Certifying the spin gap of a hexagonal antiprism in the Hubbard model

The 12 sites have one orbital each, and the 24 bonds are 1–2–…–12, 1–3, 1–11, 1–12, 2–4, 2–12, 3–5, 4–6, 5–7, 6–8, 7–9, 8–10, 9–11 and 10–12. The Hamiltonian is H = −Σ tᵢⱼhᵢⱼ + U Σ nᵢ↑nᵢ↓, where hᵢⱼ = Σσ (c†ᵢσ cⱼσ + h.c.) hops along a bond. The hopping tᵢⱼ is 2 on 1–2, 1–12, 2–3, 3–4, 4–5, 5–6, 6–7, 7–8, 8–9, 9–10, 10–11 and 11–12, and 1 on the other bonds, with U = 3.

For 10 electrons in this finite lattice model, E(S) is the lowest energy with total spin S. Which spin lies lowest, and by how much?

Bounds are rounded outwards (lower ones down, upper ones up). Gaps and percentages come from the rounded numbers.

The one-electron levels are −6, −4.464 (twice), −1 (twice), 2 (three times), 2.464 (twice) and 3 (twice), so 10 free electrons close a shell below a gap of 3.000. The table has the first four of the six possible spins.

S | multiplets | free electrons | E(S) ≤ (Lanczos vector)
0 | 169,884 | −33.86 | −28.354
1 | 283,140 | −30.86 | −25.737
2 | 141,570 | −27.86 | −23.222
3 | 30,030 | −21.39 | −18.051

The trial states suggest Δ = E(1) − E(0) ≈ 2.617, but a positive lower bound on Δ needs a lower bound on E(1) above −28.354. We minimize ⟨H⟩ over moments for which ⟨A†B⟩ is a positive semidefinite matrix, and verify the dual solution in interval arithmetic. The sector enters as ⟨A†Z⟩ = 0 for Z = Σnᵢ − 10 and the total Sᶻ − S and S⁺, which annihilate a multiplet's top state. Moments are averaged over the 24 permutations of the sites that preserve H. Rung 0 draws A and B from 1, cᵢσ, nᵢ, nᵢ↑nᵢ↓, cᵢ↑cᵢ↓ and the spins Sᵢ, and each later rung adds a family, all together with adjoints, spin-rotated images and i ↔ j.

rung | added | moments | seconds | E(0) ≥ | E(1) ≥ | Δ ≥ | Δ ≤
0 | – | 38 and 63 | 0.07 | −33.857 | −30.857 | −2.503 | 8.120
1 | nᵢ↓cᵢ↑ on the 12 sites | 50 and 87 | 0.08 | −28.799 | −27.172 | 1.182 | 3.062
2 | Sᶻᵢcⱼ↑ + S⁻ᵢcⱼ↓ on the 24 bonds | 143 and 281 | 0.4 | −28.523 | −26.416 | 1.938 | 2.786
3 | Sᶻᵢcₖ↑ + S⁻ᵢcₖ↓ on the 24 pairs i, k two bonds apart | 311 and 649 | 2.5 | −28.455 | −26.332 | 2.022 | 2.718
4 | nᵢcⱼ↑ on the 24 bonds | 526 and 1098 | 14 | −28.438 | −26.275 | 2.079 | 2.701
5 | c†c and cc on all 66 pairs (the D, Q and G conditions) | 749 and 1680 | 22 | −28.421 | −25.955 | 2.399 | 2.684
6 | c†ⱼ↓cᵢ↑cᵢ↓ on the 24 bonds | 1014 and 2226 | 59 | −28.383 | −25.905 | 2.449 | 2.646

Rung 1 is the first to prove Δ > 0, and the last bracket is 7.5% as wide as the expected gap. For the other spins, rung 1 without the condition on S⁺ gives E(S) ≥ −24.000 for all S ≥ 2. So the ground state is a singlet, and these bounds put every other spin at least 2.449 higher. The differences of each rung's two lower bounds, 1.627, 2.107, 2.123, 2.163, 2.466 and 2.478 from rung 1 on, are only estimates. At rung 5, a rotation-invariant mixture with only ⟨S²⟩ ≥ 2 has 749 moments and gives E(1) ≥ −27.572, a loss of 1.617. Keeping Sᶻ = 1 but dropping the condition on S⁺ gives −25.955, with no loss at these digits.

Some uncertified moments at rung 6, beside the symmetry-averaged trial states', are:

moment | S = 0, optimum | S = 0, trial | S = 1, optimum | S = 1, trial
⟨Sᶻ₁⟩ | 0.000 | 0.000 | 0.083 | 0.083
⟨h₁₂⟩ | 1.212 | 1.214 | 1.084 | 1.106
⟨h₁₃⟩ | 0.333 | 0.332 | 0.325 | 0.291
electrons per orbital at −1.000 | 1.954 | 1.960 | 1.484 | 1.481
electrons per orbital at 2.000 | 0.025 | 0.021 | 0.314 | 0.292
electrons per orbital at 2.464 | 0.027 | 0.023 | 0.079 | 0.103
electrons per orbital at 3.000 | 0.014 | 0.017 | 0.020 | 0.019

For other values of U the first rungs give these lower bounds on Δ.

U | E(0) ≤ | E(1) ≤ | difference | rung 1 | rung 2 | rung 3 | rung 4 | rung 5 | rung 6
−8 | −56.395 | −51.963 | 4.432 | 0.983 | 1.373 | 1.596 | 2.380 | 3.156 | 3.417
−2 | −38.368 | −35.231 | 3.137 | 2.112 | 2.200 | 2.308 | 2.532 | 2.995 | 3.043
1 | −31.857 | −28.957 | 2.900 | 2.391 | 2.632 | 2.655 | 2.672 | 2.867 | 2.877
2 | −30.025 | −27.255 | 2.770 | 1.775 | 2.278 | 2.330 | 2.367 | 2.656 | 2.686
4 | −26.841 | −24.382 | 2.459 | 0.638 | 1.617 | 1.733 | 1.810 | 2.123 | 2.191
8 | −22.191 | −20.299 | 1.892 | −0.923 | 0.578 | 0.798 | 0.960 | 1.125 | 1.247
16 | −17.336 | −16.044 | 1.292 | −2.057 | −0.391 | −0.097 | 0.215 | 0.269 | 0.406